Two electrons in an elliptic quantum dot

Two electrons in a trap with frequencies 1 and 1.5 have the relative Hamiltonian H = p² + ¼[x² + 2.25y²] + λ/r on ℝ², in oscillator units, with λ = 6. E₁ ≤ E₂ ≤ … are its triplet levels that are odd in x and even in y.

Bounds, including ρ, are rounded outwards (lower ones down, upper ones up). Gaps come from the printed numbers.

At λ = 0, the levels (i + ½) + 1.5(j + ½), with i odd and j even, begin with 2.25 at (1, 0), 4.25 at (3, 0), 5.25 at (1, 2), 6.25 at (5, 0), 7.25 at (3, 2) and 8.25 at (1, 4). The tangent 6/r ≥ 9/2.55 − 3r²/2.55³ takes 0.7237 off each squared trap frequency, leaving modes 0.5256 and 1.2354. So E₁ ≥ 4.935 from 3.5294 + 1.5 × 0.5256 + 0.5 × 1.2354 and E₂ ≥ 5.986 from 3.5294 + 3.5 × 0.5256 + 0.5 × 1.2354.

Trial functions are rᵏ cos lθ exp(−0.3r²), with θ the angle from the x axis and |l| ≤ k ≤ D. H sends rᵏ to (l² − k²)rᵏ⁻² + λrᵏ⁻¹ + (1.2k + 1.2)rᵏ + (0.2025 − 0.3125 cos²θ)rᵏ⁺², and between l = 1, 3 and 5, cos²θ has diagonal 3/4, 1/2, 1/2 and couplings 1/4 and 1/4.

Levels rise with λ, and if Eₙ₊₁ ≥ ρ, a state with mean η < ρ and variance σ² proves Eₙ ≥ η − σ²/(ρ − η). So start from E₆ ≥ 8.25, and raise λ while the Ritz value of E₅ (D = 28) stays under that.
λ | Ritz values just below η | η − σ²/(ρ − η) | from here on
2.5 | 3.71, 5.49, 6.39, 7.36 | 8.2076 − (3.1×10⁻¹⁷)/(8.25 − 8.2076) | E₅ ≥ 8.207
4.4 | 4.65, 6.34, 7.19 | 8.1469 − (4.6×10⁻¹⁷)/(8.207 − 8.1469) | E₄ ≥ 8.146

At λ = 6, take ρ = 8.146. On the lowest three Ritz vectors, each negative eigenvalue μ of H − ρ against (H − ρ)² gives one of Lehmann's lower bounds ρ + 1/μ, from E₃ down. E₁'s gap is relative to its Coulomb shift 3.12.
D | functions | E₃ | E₂ | E₁ | σ² for E₁ | gap | time
4 | 6 | [6.51, 8.01] | [5.34, 7.24] | [3.48, 5.39] | 0.061 | 61% | 7 ms
6 | 12 | [7.60, 7.84] | [6.944, 7.026] | [5.3686, 5.3699] | 0.0032 | 0.042% | 10 ms
8 | 20 | [7.810, 7.823] | [7.0041, 7.0094] | [5.369329, 5.369372] | 0.00012 | 0.0014% | 10 ms
12 | 42 | [7.822188, 7.822199] | [7.0084880, 7.0084962] | [5.369358169, 5.369358201] | 8.7×10⁻⁸ | 1.0×10⁻⁶% | 20 ms
For E₁ alone, ρ = 5.986 would have served too. E₁'s trial state has weights 0.9245, 0.0728, 0.0027 in l = 1, 3, 5, and under 0.0001 in each other l.